Spin conditions in density-matrix bounds: chlorine peroxide (ClOOCl) with its Cl1–O1–O2–Cl2 dihedral at 120°, (6e, 6o)

The model geometry is C2, with these bond lengths in Å: Cl1–O1, Cl2–O2 1.78; O1–O2 1.31. Angle: Cl1–O1–O2 112°. Dihedral: Cl1–O1–O2–Cl2 −83°. From there the two halves turn rigidly about O1–O2, until the dihedral Cl1–O1–O2–Cl2 is 120°. H is the Coulomb Hamiltonian of 6 electrons in the 6 natural orbitals of a CASSCF/cc-pVDZ solution, averaged equally over ³A and ¹A, with 22 inner orbitals (11 a, 11 b) kept full. This finite model is defined by its integrals in double precision, and its lower bounds say nothing about the continuum.

Orbitals (C2 labels; main atomic weights):
1 (a): σ(O1–O2); O 2p 96%
2 (a): σ(Cl–O); O 2p 58%, Cl 3p 39%
3 (b): π*(O1–O2); O 2p 60%, Cl 3p 37%
4 (b): σ*(Cl–O); Cl 3p 53%, O 2p 39%
5 (a): σ*(Cl–O); Cl 3p 51%, O 2p 40%
6 (b): σ*(O1–O2); O 2p 82%, O 2s 12%

The determinant Φ with occupations |221100⟩ and unpaired spins up lies at −1068.2887 hartree. E is H's lowest triplet eigenvalue, in millihartree (mEh) from there, and −E will be called the correlation energy. How much does each way of imposing the spin tighten the lower bound, and can the bounds order the triplet and the singlet of this H?

Energy bounds are rounded outwards (lower ones down, upper ones up), unless marked ≈. The gaps and percentages that follow come from the printed numbers.

⟨H⟩ is linear in the one- and two-electron density matrices (the moments), so its minimum under conditions that every state obeys is a lower bound, here certified in interval arithmetic. The minimizing moments are called the optimum. With annihilators a, occupations n = a†a and their total N, ⟨B†B⟩ ≥ 0 for any linear combination B of monomials aa (D), a†a† (Q) or a†a (G). For aaa (T1) or a†aa (T2), the three-electron terms cancel in ⟨B†B + BB†⟩ ≥ 0. T2′ is ⟨B†B + CC†⟩ ≥ 0, where C is of type a†aa and B adds single annihilators to it.

Full CI (90 ³A functions) gives a state Ψ with the leading weights |221100⟩ 0.775, |212010⟩ 0.161, |201120⟩ 0.017, |210210⟩ 0.017, |021102⟩ 0.012, |012012⟩ 0.0037 and occupations 1.955, 1.774, 1.149, 0.853, 0.226, 0.044. Ψ proves E ≤ −131.238 and is numerically exact, so a lower bound's gap to that is its own slack. The lowest singlet (¹A, led by |222000⟩ 0.885, |211110⟩ 0.041) is at most −279.880, the lowest quintet (⁵A, led by |211110⟩ 0.968, |011112⟩ 0.019) is at most 73.9 and the lowest septet (⁷B, led by |111111⟩ 1.00) is at most 622.2.

With only ⟨X(N − 6)⟩ = 0, for X = 1 or a†a, every spin is admitted, so the singlet caps the bound at −279.880. ⟨X(S_z − 1)⟩ = 0 admits every S ≥ 1. ⟨S²⟩ = 2 on spin-averaged moments admits mixtures, such as 2/3 singlet and 1/3 quintet (2/3×0 + 1/3×6 = 2). Those trial states give 2/3×(−279.880) + 1/3×73.9 ≈ −162.0, which is below E and caps that bound. One can also fix ⟨S²⟩ together with any S_z of the triplet. In the top component, S_z = 1, which is Ψ's and has 4 ↑ and 2 ↓ electrons, ⟨S₋S₊⟩ = 2 − 1×2 = 0, so ⟨XS₊⟩ = 0 as well.

Lower bounds on E, with gaps over the correlation energy:
imposed | moments | DQG | DQG+T1 | DQG+T1+T2′ | seconds | ⟨S²⟩ at DQG
no spin | 201 | −287.4 (119%) | −282.5 (115%) | −280.3 (114%) | 0.06/0.1/0.6 | 0.01
S², averaged | 201 | −192.5 (47%) | −166.4 (27%) | −164.4 (25%) | 0.06/0.1/0.5 | 2.00
S_z = 1 alone | 498 | −137.62 (4.9%) | −132.983 (1.3%) | −131.589 (0.27%) | 0.2/0.4/2.1 | 2.01
S², S_z = 0 | 498 | −192.5 (47%) | −166.3 (27%) | −164.4 (25%) | 0.2/0.4/2.0 | 2.00
S², S_z = 1, S₊ | 498 | −137.53 (4.8%) | −132.965 (1.3%) | −131.574 (0.26%) | 0.2/0.4/1.7 | 2.00

The top component closes 90% of the averaged DQG gap. In a true triplet, the projection theorem gives that component's n↑, n↓ = n/2 ± 1/2 ⟨s·S⟩ for an orbital with occupation n and spin s. At the DQG optima (uncertified):
orbital | n↑, n↓ in Ψ | top component | averaged n | averaged ⟨s·S⟩ | implied n↑, n↓
1 | 0.978, 0.976 | 0.975, 0.972 | 1.912 | 0.076 | 0.994, 0.918
2 | 0.981, 0.793 | 0.980, 0.792 | 1.653 | 0.434 | 1.044, 0.610
3 | 0.981, 0.168 | 0.979, 0.168 | 1.632 | 0.491 | 1.062, 0.571
4 | 0.831, 0.022 | 0.828, 0.023 | 0.366 | 0.466 | 0.416, −0.050
5 | 0.206, 0.020 | 0.210, 0.021 | 0.355 | 0.464 | 0.410, −0.055
6 | 0.023, 0.021 | 0.027, 0.025 | 0.082 | 0.069 | 0.076, 0.007
No triplet has n₂↑ = 1.044, n₃↑ = 1.062, n₄↓ = −0.050 or n₅↓ = −0.055.

Even in the top component, the DQG optimum violates T1, for example on orbitals 1 [σ(O1–O2)], 2 [σ(Cl–O)], 5 [σ*(Cl–O)] and 6 [σ*(O1–O2)]. Take B₁ = a₆↓a₅↑a₁↓ and B₂ = a₆↑a₂↓a₁↓ (braces are anticommutators).
rounded mean of | Ψ | DQG
{B₁†, B₁} = n₁↓n₅↑n₆↓ + (1−n₁↓)(1−n₅↑)(1−n₆↓) = 1 − n₁↓ − n₅↑ − n₆↓ + n₁↓n₅↑ + n₁↓n₆↓ + n₅↑n₆↓ | 0.0015 | 0.0005
{B₂†, B₂} = n₁↓n₂↓n₆↑ + (1−n₁↓)(1−n₂↓)(1−n₆↑) | 0.0025 | 0.0001
{B₁†, B₂} = [n₁↓ + (1−n₁↓)]a†₅↑a†₆↓a₆↑a₂↓ = a†₅↑a†₆↓a₆↑a₂↓ | −0.0003 | −0.0039
In the last column the cross term's size exceeds the Cauchy–Schwarz limit √(0.0005×0.0001) = 0.0002. For B = B₁ + B₂, ⟨B†B + BB†⟩ = 0.0005 + 0.0001 − 2×0.0039 = −0.0072, against 0.0034 in Ψ. Alone, this 2×2 block gives E ≥ −137.47, closing 1.0% of the gap.

There too, the DQG optimum violates T2, for example on orbitals 1 [σ(O1–O2)], 2 [σ(Cl–O)], 5 [σ*(Cl–O)] and 6 [σ*(O1–O2)]. Take B₁ = a†₂↓a₆↓a₁↑ and B₂ = a†₅↑a₆↑a₁↑.
rounded mean of | Ψ | DQG
{B₁†, B₁} = n₁↑(1−n₂↓)n₆↓ + (1−n₁↑)n₂↓(1−n₆↓) = n₂↓ − n₁↑n₂↓ + n₁↑n₆↓ − n₂↓n₆↓ | 0.0032 | 0.0016
{B₂†, B₂} = n₁↑(1−n₅↑)n₆↑ + (1−n₁↑)n₅↑(1−n₆↑) | 0.0019 | 0.0013
{B₁†, B₂} = −[n₁↑ + (1−n₁↑)]a†₅↑a†₆↓a₆↑a₂↓ = −a†₅↑a†₆↓a₆↑a₂↓ | 0.0003 | 0.0039
In the last column the cross term's size exceeds the Cauchy–Schwarz limit √(0.0016×0.0013) = 0.0014. For B = B₁ − B₂, ⟨B†B + BB†⟩ = 0.0016 + 0.0013 − 2×0.0039 = −0.0049, against 0.0045 in Ψ. Alone, this 2×2 block gives E ≥ −137.50, closing 0.5% of the gap.

With averaged moments, the DQG optimum violates T1, for example on orbitals 2 [σ(Cl–O)] and 4, 5 [σ*(Cl–O)]. Take B₁ = a₄↓a₄↑a₂↑ and B₂ = a₅↓a₅↑a₂↑.
rounded mean of | averaged Ψ | DQG
{B₁†, B₁} = n₂↑n₄↑n₄↓ + (1−n₂↑)(1−n₄↑)(1−n₄↓) = 1 − n₂↑ − n₄↑ − n₄↓ + n₂↑n₄↑ + n₂↑n₄↓ + n₄↑n₄↓ | 0.093 | 0.000
{B₂†, B₂} = n₂↑n₅↑n₅↓ + (1−n₂↑)(1−n₅↑)(1−n₅↓) | 0.003 | −0.004
{B₁†, B₂} = [n₂↑ + (1−n₂↑)]a†₄↑a†₄↓a₅↓a₅↑ = a†₄↑a†₄↓a₅↓a₅↑ | 0.000 | 0.025
The last column's −0.004 for B₂ is already impossible, and the cross term makes it worse. For B = B₁ − B₂, ⟨B†B + BB†⟩ = 0.000 − 0.004 − 2×0.025 = −0.054, against 0.096 in the averaged Ψ.

The singlet is bounded with averaged moments and ⟨S²⟩ = 0. With the top component's bounds and the two trial energies, that encloses its height above the triplet.
conditions | singlet ≥ | at least | at most
DQG | −286.87 | −286.87 − (−131.238) = −155.632 | −279.880 − (−137.53) = −142.350
DQG+T1 | −282.22 | −282.22 − (−131.238) = −150.982 | −279.880 − (−132.965) = −146.915
DQG+T1+T2′ | −280.265 | −280.265 − (−131.238) = −149.027 | −279.880 − (−131.574) = −148.306
DQG proves that the singlet is the lower of the two in these orbitals, and the last rung pins the splitting to a width of 0.721, or 0.49% of the trial energies' difference.